TM gap above band 2 of a rectangular photonic crystal of square rods, with plane group pm

Light in the plane of an infinite crystal obeys −∇²E = (2πν)² εE, for the field perpendicular to the plane, where ν is 1 over the vacuum wavelength. The cell is spanned by perpendicular vectors of lengths 1 and 0.8. With centres in fractional coordinates, ε = 12 in squares of side 0.06 (parallel to the axes) centred at (0.2, 0.2) and (0.8, 0.2); ε = 12 in a square of side 0.14 (parallel to the axes) centred at (1/2, 1/2); and ε = 1 elsewhere. Bound max ν₂(k) and min ν₃(k) over the Brillouin zone.

Bounds, including that on |k|, are rounded outwards (lower ones down, upper ones up). So are the percentages that bound gap/midgap, which come from the printed bounds on ν.

Wave vectors are listed in the reciprocal basis, so exp(2πi G·r) is periodic for integers G = (h, j), and |G|² = h² + 1.5625j². The squares fill f = 2×0.06²/0.8 ≈ 0.009000 and 0.14²/0.8 ≈ 0.02450 of the cell. So ε has mean 1.369 and Fourier coefficients 11 × Σ f F S, where F is the product of sin x/x at x = π × side × each Cartesian component of G, and S is the mean of exp(−2πi G·r) over the centres. These are the first few, with each entry calculated from unrounded values:

G | G² | F | S | coefficient
(1, 0) | 1 | 0.994, 0.968 | 0.309, −1 | −0.230
(0, 1) | 1.5625 | 0.991, 0.950 | 0.309 − 0.951i, −1 | −0.226 − 0.093i
(1, 1) | 2.5625 | 0.985, 0.920 | 0.095 − 0.294i, 1 | 0.257 − 0.029i
(2, 0) | 4 | 0.976, 0.876 | −0.809, 1 | 0.158
(2, 1) | 5.5625 | 0.967, 0.832 | −0.25 + 0.769i, −1 | −0.248 + 0.074i
(0, 2) | 6.25 | 0.963, 0.810 | −0.809 − 0.588i, 1 | 0.141 − 0.056i
(1, 2) | 7.25 | 0.958, 0.784 | −0.25 − 0.182i, −1 | −0.235 − 0.017i

Write [g] for a function's matrix in the kept plane waves. Ritz's method, with [ε], gives upper bounds. By Cauchy–Schwarz, multiplication by a positive g is at least the operator that is [1/g]⁻¹ on those waves and 0 on the rest. Apply that to g = c − ε, with a constant c > 12. The omitted waves then decouple and see ε = c. So replacing [ε] by c − [1/g]⁻¹ gives lower bounds, so long as each omitted wave has |k + G|² ≥ cν².

For example, at k = (1/2, 0) keep the two waves with |k + G|² = 0.25, the next having 1.8125. The better standing wave puts 0.0335 + 0.0210 of its square in the squares, so its Ritz value is ν² ≈ 0.25/(0.0545×12 + 0.9455×1), and ν₁ ≤ 0.396. For ν = 0.315, c ≈ 18.27, and the replacement's larger eigenvalue is c − 1/(0.0545×0.15949 + 0.9455×0.057904) ≈ 2.507, at most |k|²/ν² ≈ 2.520. So ν₁ ≥ 0.315 there.

Symmetry and time reversal leave 1/4 of the zone, a quadrilateral with corners Γ = (0, 0), X = (1/2, 0), Y = (0, 1/2) and S = (1/2, 1/2). There |k| ≤ 0.801, so c = (least omitted |G| − 0.801)²/0.96², rounded down, serves up to ν = 0.96. Where a coarse search puts the edges:

waves | next G² | c | ν₂ at S | ν₃ at S | time
15 | 6.25 | 3.13 | ≤ 0.709, no lower bound | ≤ 0.754, no lower bound | 4 ms
47 | 18.0625 | 12.9 | [0.512, 0.702] | [0.587, 0.749] | 13 ms
133 | 55.0625 | 47.5 | [0.683, 0.698] | [0.7355, 0.7449] | 69 ms
353 | 140.5625 | 132 | [0.6934, 0.6957] | [0.7419, 0.7435] | 0.9 s

With 353 waves, the symmetry points and corners have:

k | vacuum ν² | ν₂ | ν₃
Γ | 0, 1 (×2) | [0.673, 0.676] | [0.865, 0.870]
X | 1/4 (×2), 29/16 (×4) | [0.464, 0.466] | [0.845, 0.848]
Y | 0.39 (×2), 1.39 (×4) | [0.578, 0.580] | [0.847, 0.849]
S | 0.64 (×4) | [0.693, 0.696] | [0.741, 0.744]

The quadratic form is convex in k. So on a triangle, the top Ritz value in the centre's two lowest states is greatest at a corner, and bounds ν₂ from above. Five triangles give ν₂ ≤ 0.7386:

corners | its ν there
Γ, Y, (1/4, 1/4) | 0.7338, 0.6927, 0.6582
Γ, (1/4, 0), (1/4, 1/4) | 0.7131, 0.6133, 0.6404
(1/4, 0), X, (1/4, 1/4) | 0.6055, 0.4834, 0.6525
(1/4, 1/4), Y, S | 0.6995, 0.6167, 0.7356
(1/4, 1/4), X, S | 0.6533, 0.4780, 0.7386

For ν₃, take the lower-bound form, replace it by its tangent in k at the centre, and add a large penalty, of rank two, on its own two lowest states there. The least eigenvalue is then at most ν₃², and concave in k, so it's least at a corner. Five triangles give ν₃ ≥ 0.6738:

corners | its ν there
Γ, Y, (1/4, 1/4) | 0.8211, 0.7030, 0.7887
Γ, X, (1/4, 1/4) | 0.7957, 0.7924, 0.7962
(1/4, 1/4), Y, S | 0.7598, 0.7890, 0.6738
(1/4, 1/4), X, (1/2, 1/4) | 0.7839, 0.8264, 0.7939
(1/4, 1/4), (1/2, 1/4), S | 0.7949, 0.7847, 0.6917

Now bisect the worst cell repeatedly, each half keeping its parent's bound if that is better.

triangles | max ν₂ ≤ | min ν₃ ≥ | gap/midgap ≥ | time
2 + 2 | 0.7908 | 0.5871 | not proved | 0.6 s
5 + 5 | 0.7386 | 0.6738 | not proved | 2.0 s
20 + 20 | 0.7026 | 0.7396 | 5.1% | 8.2 s
80 + 80 | 0.6957 | 0.7419 | 6.4% | 36 s

So 0.6957 < ν < 0.7419 has no TM mode. Conversely ν₂ ≥ 0.6934 at S and ν₃ ≤ 0.7435 there too, which encloses both edges and limits the ratio to 7.0%. Before rounding, the cutoff's uncertainty in those two levels makes up nearly all of the enclosures' combined width. Those two Ritz states hold 31% and 20% of their electric energy where ε = 12.

TE modes fill this gap: band 2 runs from below 0.496 at X to above 0.943 at Γ.

With 147 waves and other sizes:

side | max ν₂ | min ν₃
0.03, 0.11 | [0.762, 0.774] | [0.780, 0.787]
0.05, 0.13 | [0.707, 0.727] | [0.751, 0.763]
0.07, 0.15 | [0.646, 0.666] | [0.708, 0.724]
0.09, 0.17 | [0.597, 0.610] | [0.659, 0.673]